Two strictly correlated electrons in a triple dot

In continuous three-dimensional space, the density ρ is a sum of normalized Gaussians ∝ exp(−a|r − R|²) with centres R on the z axis: weight 0.75 with a = 1 at z = 0, weight 1 with a = 0.5 at z = 2.5 and weight 0.25 with a = 0.5 at z = 6.5. At distance d the two electrons repel with 1/d. V is the least mean repulsion of any plan, a joint distribution of their positions with density ρ.

Bounds on V are rounded outwards (lower ones down, upper ones up). Percentages come from the printed numbers.

Let s be the distance from the z axis. Each electron has ⟨z⟩ = 2.062, a variance of 4.96 in z, and ⟨s²⟩ = 1.63. The mean d² is at most 4(4.96 + 1.63), which would need a fixed centre of mass. As 1/d is falling and convex in d², V ≥ 0.194, which misses by 16% of V (in percentages, the best upper bound below stands for V). Independent electrons would repel by 0.451 (uncertified).

Putting them on opposite sides of the axis keeps ρ and maximizes d² = (z − z′)² + (s + s′)², which leaves a transport problem in the half-plane of (z, s). On a mesh, a plan that pairs cells gives an upper bound. A bilinear Kantorovich potential with u(r) + u(r′) ≤ 1/d everywhere gives V ≥ ∫ρu. Both allow for the curvature of 1/d, at most 2/d³, inside the cells, and for the density beyond the mesh.
cells | V ≥ | V ≤ | gap/V | time
18×6 | 0.2059 | 0.2358 | 13% | 0.2 s
30×10 | 0.2269 | 0.2332 | 2.7% | 0.3 s
48×16 | 0.23060 | 0.23246 | 0.80% | 2 s
72×24 | 0.23151 | 0.23221 | 0.30% | 14 s
108×36 | 0.231809 | 0.232096 | 0.12% | 230 s

Moving the dots, with their shapes fixed (72×24 cells):
centres | V ≥ | V ≤
0, 0.625, 1.625 | 0.3354 | 0.3367
0, 1.25, 3.25 | 0.2992 | 0.3003
0, 3.75, 9.75 | 0.1841 | 0.1847

The rest is uncertified, from the finest mesh. For an electron at a given z, the table has the density per unit length, the mean number to its left, its partner's mean position and distance, u on and off the axis, and half the Hartree potential on the axis, which an independent partner would give. Only the potentials' slopes are comparable.
z | per length | number to the left | partner's z | distance | u, s = 0 | u, s = 1 | ½v_H
−1 | 0.16 | 0.06 | 2.5 | 3.9 | 0.095 | 0.080 | 0.48
0 | 0.44 | 0.38 | 3.4 | 4.1 | 0.155 | 0.137 | 0.64
1 | 0.29 | 0.76 | 4.6 | 4.9 | 0.186 | 0.177 | 0.63
2 | 0.36 | 1.06 | 1.8 | 4.4 | 0.211 | 0.191 | 0.60
3 | 0.35 | 1.44 | −0.1 | 3.9 | 0.155 | 0.138 | 0.54
4 | 0.13 | 1.68 | 0.2 | 4.4 | 0.093 | 0.083 | 0.43
5 | 0.05 | 1.76 | 0.4 | 5.0 | 0.045 | 0.039 | 0.34
6 | 0.09 | 1.83 | 0.7 | 5.7 | 0.009 | 0.005 | 0.30
7 | 0.09 | 1.92 | 1.2 | 6.1 | −0.019 | −0.023 | 0.26

The plan has a correlation coefficient of −0.47 along the axis and −0.83 across it. Its mean d² is 20.59, against the limit of 26.4, and d has mean 4.452 and spread 0.88. With 0.83 electrons below z = 1.25, both lie on one side of it with probability 0.17; the least possible is 0.17, and independence gives 0.51.